Certifying the spin gap of 1,3,5-trimethylenebenzene in the Pariser–Parr–Pople model

The molecule is C₉H₉, with the SMILES [CH2]c1cc([CH2])cc([CH2])c1. Its nine carbons, numbered in that order, have one π orbital each, and the nine bonds are 1–2–3–4–5, 6–7–8, 2–9, 4–6 and 7–9. The Hamiltonian is H = −t Σ hᵢⱼ + U Σ nᵢ↑nᵢ↓ + Σ Vᵢⱼ(nᵢ − 1)(nⱼ − 1), where hᵢⱼ = Σσ (c†ᵢσ cⱼσ + h.c.) hops along a bond. Here t = 2.4 eV and U = 11.26 eV. The geometry is idealized as flat, with bonds of 1.4 Å, regular rings and radial bonds from the rings. The last sum has each pair of atoms once. At r Å apart, Vᵢⱼ is Ohno's form U/√(1 + (Ur/14.4)²) rounded to 0.01 eV, which at the shortest distances gives 7.59 eV at 1.40 Å, 5.25 eV at 2.425 Å and 4.68 eV at 2.80 Å.

For nine π electrons in this finite lattice model, E(S) is the lowest energy with total spin S. Which spin lies lowest, and by how much?

Bounds are rounded outwards (lower ones down, upper ones up). Gaps and percentages come from the rounded numbers.

The Hückel levels are ±5.367, ±3.394 (twice) and 0 (three times) eV, so nine free electrons leave an open shell, with three in the three orbitals at 0 eV. That level is spanned by |1⟩ − |3⟩ + |5⟩, |1⟩ − |3⟩ + |6⟩ − |8⟩ and 2|1⟩ − |3⟩ + |6⟩ − |9⟩. Atoms 1, 3, 5, 6, 8 and 9 form one sublattice, against three in the other, so Ovchinnikov's rule suggests S = 3/2. The table has the first four of the five possible spins.

S | multiplets | free electrons | E(S) ≤ (numerical eigenvector)
1/2 | 8,820 | −24.31 | −17.155
3/2 | 5,760 | −24.31 | −17.637
5/2 | 1,215 | −17.52 | −12.644
7/2 | 80 | −10.73 | −7.163

The trial states suggest Δ = E(1/2) − E(3/2) ≈ 0.482 eV, but a positive lower bound on Δ needs a lower bound on E(1/2) above −17.637 eV. We minimize ⟨H⟩ over moments for which ⟨A†B⟩ is a positive semidefinite matrix, and verify the dual solution in interval arithmetic. The sector enters as ⟨A†Z⟩ = 0 for Z = Σnᵢ − 9 and the total Sᶻ − S and S⁺, which annihilate a multiplet's top state. Moments are averaged over particle–hole conjugation and the six permutations of the atoms that preserve H. Rung 0 draws A and B from 1, cᵢσ, nᵢ, nᵢ↑nᵢ↓, cᵢ↑cᵢ↓ and the spins Sᵢ, and each later rung adds a family, all together with adjoints, spin-rotated images and i ↔ j.

rung | added | moments | seconds | E(1/2) ≥ | E(3/2) ≥ | Δ ≥ | Δ ≤
0 | – | 75 and 75 | 0.3 | −24.310 | −24.310 | −6.673 | 7.155
1 | nᵢ↓cᵢ↑ on the 9 atoms | 99 and 99 | 0.3 | −21.060 | −20.155 | −3.423 | 3.000
2 | c†c and cc on all 36 pairs (the D, Q and G conditions) | 537 and 537 | 6.9 | −17.769 | −17.786 | −0.132 | 0.631
3 | Sᶻᵢcⱼ↑ + S⁻ᵢcⱼ↓ on the 9 bonds | 584 and 584 | 7.3 | −17.745 | −17.783 | −0.108 | 0.628
4 | nᵢcⱼ↑ on the 9 bonds | 667 and 667 | 8.3 | −17.713 | −17.777 | −0.076 | 0.622
5 | c†ⱼ↓cᵢ↑cᵢ↓ on the 9 bonds | 782 and 782 | 13 | −17.703 | −17.773 | −0.066 | 0.618
6 | Sᶻᵢcₖ↑ + S⁻ᵢcₖ↓ on the 12 pairs i, k two bonds apart | 1005 and 1005 | 18 | −17.650 | −17.759 | −0.013 | 0.604
7 | the spin-½ parts of c†cc, one factor per atom, on the 12 connected triples | 1904 and 1904 | 76 | −17.549 | −17.700 | 0.088 | 0.545

Rung 7 is the first to prove Δ > 0, and the last bracket is 95% as wide as the expected gap. For the other spins, rung 0 without the condition on S⁺ gives E(S) ≥ −17.522 eV for all S ≥ 5/2. So the ground state is a quartet, as the sublattice count suggested, and these bounds put every other spin at least 0.088 eV higher. The differences of each rung's two lower bounds, −0.905, 0.017, 0.038, 0.064, 0.070, 0.109 and 0.151 eV from rung 1 on, are only estimates, and rung 1 has the sign opposite to the trial states'.

Fixing Sᶻ = 1/2 alone could never prove this order, since the quartet has such a component too. At rung 7 the bound with no condition on the spin is −17.804 eV, against −17.549 eV for S = 1/2.

Some uncertified moments at rung 7, beside the symmetry-averaged trial states', are:

moment | S = 1/2, optimum | S = 1/2, trial | S = 3/2, optimum | S = 3/2, trial
⟨Sᶻ₁⟩ | 0.100 | 0.104 | 0.351 | 0.351
⟨Sᶻ₂⟩ | −0.037 | −0.036 | −0.082 | −0.086
⟨Sᶻ₃⟩ | 0.104 | 0.098 | 0.231 | 0.235
⟨h₁₂⟩ | 1.034 | 0.945 | 1.116 | 1.123
⟨h₂₃⟩ | 1.063 | 1.111 | 1.044 | 1.044
electrons per orbital at −5.367 | 1.966 | 1.974 | 1.973 | 1.975
electrons per orbital at −3.394 | 1.912 | 1.910 | 1.929 | 1.932
electrons per orbital at 0.000 | 1.000 | 1.000 | 1.000 | 1.000
electrons per orbital at 3.394 | 0.088 | 0.090 | 0.071 | 0.068
electrons per orbital at 5.367 | 0.034 | 0.026 | 0.027 | 0.025

For the plain Hubbard model on the same graph, in units of t, the first rungs give these lower bounds on Δ.

model | E(3/2) ≤ | E(1/2) ≤ | difference | rung 1 | rung 2 | rung 3 | rung 4 | rung 5 | rung 6 | rung 7
Hubbard, U = 1t | −8.401 | −8.284 | 0.117 | −0.327 | 0.038 | 0.060 | 0.061 | 0.068 | 0.084 | 0.090
Hubbard, U = 2t | −6.946 | −6.769 | 0.177 | −0.598 | −0.088 | −0.032 | −0.029 | −0.019 | 0.034 | 0.065
Hubbard, U = 4t | −4.827 | −4.615 | 0.212 | −0.931 | −0.357 | −0.164 | −0.138 | −0.113 | −0.068 | −0.012